NO¹⁴⁺ at a bond length of 0.1: finding a lower bound with a short, complete proof

An electron moves around two fixed nuclei on the z axis: A, of charge 8, at z = −0.05, and B, of charge 7, at z = 0.05. Its distances are a from A and b from B. E is the ground-state energy. In atomic units, without the constant Coulomb energy between A and B,
  H = −∇²/2 + V, with V = −8/a − 7/b.
A large variational calculation gives a computed E, which guides the searches but is not used in the proofs. The task is to prove a lower bound without a basis set, and to find an upper bound.

Use the prolate spheroidal coordinates λ = 10(a + b) and μ = 10(a − b), and let p = λ² − μ², so that λ ≥ 1, −1 ≤ μ ≤ 1 and V = 20μ/p − 300λ/p. The lowest state is unique and has no nodes, so it is a function of λ and μ. With Δ = ∇²,
  |∇λ|² = 400(λ² − 1)/p, |∇μ|² = 400(1 − μ²)/p, ∇λ·∇μ = 0, Δλ = 800λ/p, Δμ = −800μ/p.

The local energy of φ = exp(−S) is
  W = Hφ/φ = V + ΔS/2 − |∇S|²/2.
For any state ψ of this form, integration by parts gives ⟨ψ|H − W|ψ⟩ = ∫|∇ψ − ψ∇φ/φ|²/2 ≥ 0, so E ≥ inf W (Barta's inequality). Here S must be finite inside the region. It may have cusps, but no kink across a surface, which would add a delta function to W. To be checked by hand, the proof must be short, so allow at most 25 terms in the numerator of W minus a constant, as one fraction in λ and μ. Limits are for ε → 0⁺. Proved bounds are rounded outwards, the window comes from the printed bounds, and its percentage is rounded up.

A beam search adds simple terms to S one at a time, within that limit, with constants sized from the variational calculation. At each step it keeps up to three forms of S, judged by their gap to the computed E and the length of the numerator, and in all it tries about 90. The steps below retrace the winning form, and show in hindsight that all but the last fall short of the final bound. Each new term is compared with others that are picked afterwards, from those that do clearly worse, or from the best few of those that are too long for the search.

Start with S = αλ + βμ, for which
  W = −200α²(λ² − 1)/p − 200β²(1 − μ²)/p + 100(4α − 3)λ/p + 20(1 − 20β)μ/p.
A search over simple configurations finds a few that bound inf W from above.
  At λ = 1, μ = ε − 1 (at A), εW tends to C₁ = 200α + 200β − 160, which must not be negative.
  At λ = 1, μ = 1 − ε (at B), εW tends to C₂ = 200α − 200β − 140, which must not be negative.
  At λ = 3, μ = −1 (on the axis, 0.10 from A), W is W₁ = −200α² + 150α + 50β − 115.
So inf W ≤ W₁ + C₁/3 + 7C₂/12 = −200α² + 1000α/3 − 250 = −1000/9 − 50(6α − 5)²/9. Whatever the coefficients, that is at most −111.

Some candidates for a term γf, with all the coefficients optimized (computed):
  f | terms in the numerator | best γ | inf W
  μ⁵ | 11 | no gain (meaning under about 1% of what is left to gain)
  μ² | 7 | −0.077 | −91.6
  ln(3 + μ) | 11 | 1.4 | −94.2
  ln(2 − μ²) | 13 | 0.13 | −94.2
  ln(5 + λ²) | 13 | no gain
The winning form has f = μ², for which Δf = 800(1 − 3μ²)/p, so that S = αλ + βμ + γμ² and
  W = 400γ(1 − μ²)/p − 200α²(λ² − 1)/p + 100(4α − 3)λ/p + 20(1 − 20β)μ/p − 800γμ²/p − 200(1 − μ²)(β + 2γμ)²/p.
A search over simple configurations finds a few that bound inf W from above.
  At λ = 2, μ = −1/3 (0.083 from A), W is W₁ = −1080α²/7 − 320β²/7 + 1280βγ/21 − 1280γ²/63 + 1440α/7 + 240β/7 + 480γ/7 − 156.
  At λ = 2, μ = 1 (on the axis, 0.050 from B), W is W₂ = −200α² + 800α/3 − 400β/3 − 800γ/3 − 580/3.
So inf W ≤ 35W₁/44 + 9W₂/44 = −1800α²/11 − 400β²/11 + 1600βγ/33 − 1600γ²/99 + 2400α/11 − 1800/11 = −1000/11 − 200(3α − 2)²/11 − 400(3β − 2γ)²/99. Whatever the coefficients, that is at most −90.9.

Some candidates for a term δf, with all the coefficients optimized (computed):
  f | terms in the numerator | best δ | inf W
  λ/(3 + λ) | 27 | −0.29 | −89.39
  ln(20 + λ² − μ²) | 28 | 0.22 | −89.80
  ln(λ) | 9 | −0.047 | −89.81
  1/(3 − μ) | 19 | −0.074 | −91.53
  ln(λ² + μ²) | 25 | −0.016 | −90.62
Another candidate within the limit, ln(20 + λ²), does better at this step. But the winning form has f = ln(λ), for which Δf = 400(1/λ² + 1)/p, so that S = αλ + βμ + γμ² + δ ln(λ) and
  W = −200δ(λ² − 1)/(λ²p) + 400γ(1 − μ²)/p + 400δ/p + 100(4α − 3)λ/p + 20(1 − 20β)μ/p − 800γμ²/p − 200(δ/λ + α)²(λ² − 1)/p − 200(1 − μ²)(β + 2γμ)²/p.

Some candidates for a term ηf, with all the coefficients optimized (computed):
  f | terms in the numerator | best η | inf W
  ln(λ² + μ²) | 27 | no gain
  ln(20 + λ²) | 21 | 0.16 | −89.44
  1/λ² | 12 | −0.0092 | −89.43
  ln(2 + μ) | 19 | −0.032 | −89.67
  λ/(3 + λ) | 29 | −0.24 | −89.31
  μ/λ | 15 | no gain
The winning form has f = 1/λ², for which Δf = 800(1/λ² − 3/λ⁴)/p, so that S = αλ + βμ + γμ² + δ ln(λ) + η/λ².
The optimum has α ≈ 0.659, β ≈ 0.0552, γ ≈ −0.0755, δ ≈ −0.0699 and η ≈ −0.00920. To leave room to round the coefficients, aim for E ≥ −89.46. No short proof of that is found, so settle for E ≥ −89.5.

Round the coefficients to fractions one at a time, optimizing the rest again. Repeat with larger denominators, and keep the shortest proof found. With S = 0.661λ + 0.054μ − 0.075μ² − 0.072 ln(λ) − 0.01/λ²,
  p(V + 89.5) = 89.5λ² − 300λ + 20μ − 89.5μ²
  pΔS/2 = 12/λ⁴ − 18.4/λ² − 14.4 + 264.4λ − 30 − 21.6μ + 90μ²
  p|∇S|²/2 = 200(0.02/λ³ − 0.072/λ + 0.661)²(λ² − 1) + 200(1 − μ²)(0.054 − 0.15μ)²
The variables separate, as p(W + 89.5) = F + G with
  F = 12/λ⁴ − 18.4/λ² − 14.4 − 35.6λ + 89.5λ² − 200(0.02/λ³ − 0.072/λ + 0.661)²(λ² − 1)
  G = −30.5832 + 1.64μ − 3.4168μ² − 3.24μ³ + 4.5μ⁴
Numerically, F is lowest near λ = 3.16, at 31.638, and G near μ = −0.52, at −31.575. As p > 0, it is enough to prove F ≥ 31.6 and G ≥ −31.6.
Clearing the denominators of F,
  N = 5000λ⁶(F − 31.6) = 400 + 56720λ² + 26440λ³ − 83936λ⁴ − 121624λ⁵ + 201737λ⁶ − 82816λ⁷ + 10579λ⁸
Put λ = 1 + w, with w ≥ 0. Then
  N = 7500 − 35762w − 685w² + 203060w³ + 175969w⁴ − 57914w⁵ − 81763w⁶ + 1816w⁷ + 10579w⁸
Rounding each coefficient down gives N ≥ 5Q, where
  Q = 1500 − 7160w − 137w² + 40600w³ + 35000w⁴ − 11600w⁵ − 16360w⁶ + 362w⁷ + 2100w⁸
    Its terms come closest to cancelling near w = 2.2, so try simple squares, including some that are small there, and choose among them by linear programming:
    = 40(2 − 9w + 4w²)²(3 + 14w) + 100w⁴(14 − 3w²)² + 2w⁴(11 − 5w)²(217 + 112w + 24w²) + 254(2 − 5w + 2w²)² + 4 + w² + 270w⁴ + 76w⁵ + 22w⁶ + 42w⁷
Clearing the denominators of G,
  M = 1250(31.6 + G) = 1271 + 2050μ − 4271μ² − 4050μ³ + 5625μ⁴
Put μ = 2v − 1, with 0 ≤ v ≤ 1. Then
  M = 4625 − 48116v + 166516v² − 212400v³ + 90000v⁴
    Its terms come closest to cancelling near v = 0.94, so try simple squares, including some that are small there, and choose among them by linear programming:
    = 178(4 − 21v + 17v²)² + 295(6 − 31v + 28v²)²/6 + 7 + 78v + 245v²/6 + 136v³/3 + 34v⁴/3
In the final forms, every term is a product of squares and of factors that are nonnegative in the allowed ranges, so W ≥ −89.5 everywhere, and E ≥ −89.5.

For an upper bound, try ψ = P exp(−S), with S = αλ and P a polynomial. With the parameters optimized (computed), a constant polynomial gives −88.822.
For one more term in it, 10 candidates are tried. The best, and a few of those that do clearly worse, would give:
  μ³: −88.869
  μ⁴: −88.953
  μ²: −88.991
  λ: −88.839
Keep μ².
The other nine are tried for the next term, and are listed in the same way:
  μ³: −89.041
  λμ: −89.054
  λ²: −89.006
  μ: −89.097
  λ: −89.007
Keep μ.

Take S = 7λ/11 and P = 35 + 3μ² − 2μ. By the variational principle E ≤ ⟨WP² + |∇P|²/2⟩/⟨P²⟩, where ⟨X⟩ is the mean of X with weight exp(−2S). Here
  W = V + ΔS/2 − |∇S|²/2 = 20(490 − 275λ + 121μ − 490λ²)/(121p)
  P² = 1225 − 140μ + 214μ² − 12μ³ + 9μ⁴
  |∇P|²/2 = 800(1 − 6μ + 8μ² + 6μ³ − 9μ⁴)/p
The volume element is proportional to λ² − μ², with μ from −1 to 1 and λ from 1 to ∞. Every integrand is then a polynomial times exp(−kλ), and the integrals Aₙ of λⁿ exp(−kλ) obey Aₙ = A₀ + nAₙ₋₁/k.
With the exact means, ⟨P²⟩ ≈ 1292.46 and ⟨WP² + |∇P|²/2⟩ ≈ −115148, which proves E ≤ −89.092.

Together, −89.5 ≤ E ≤ −89.092, a window of 0.408. The continuum starts at 0, so the state is bound, and the window is at most 0.46% of its binding energy.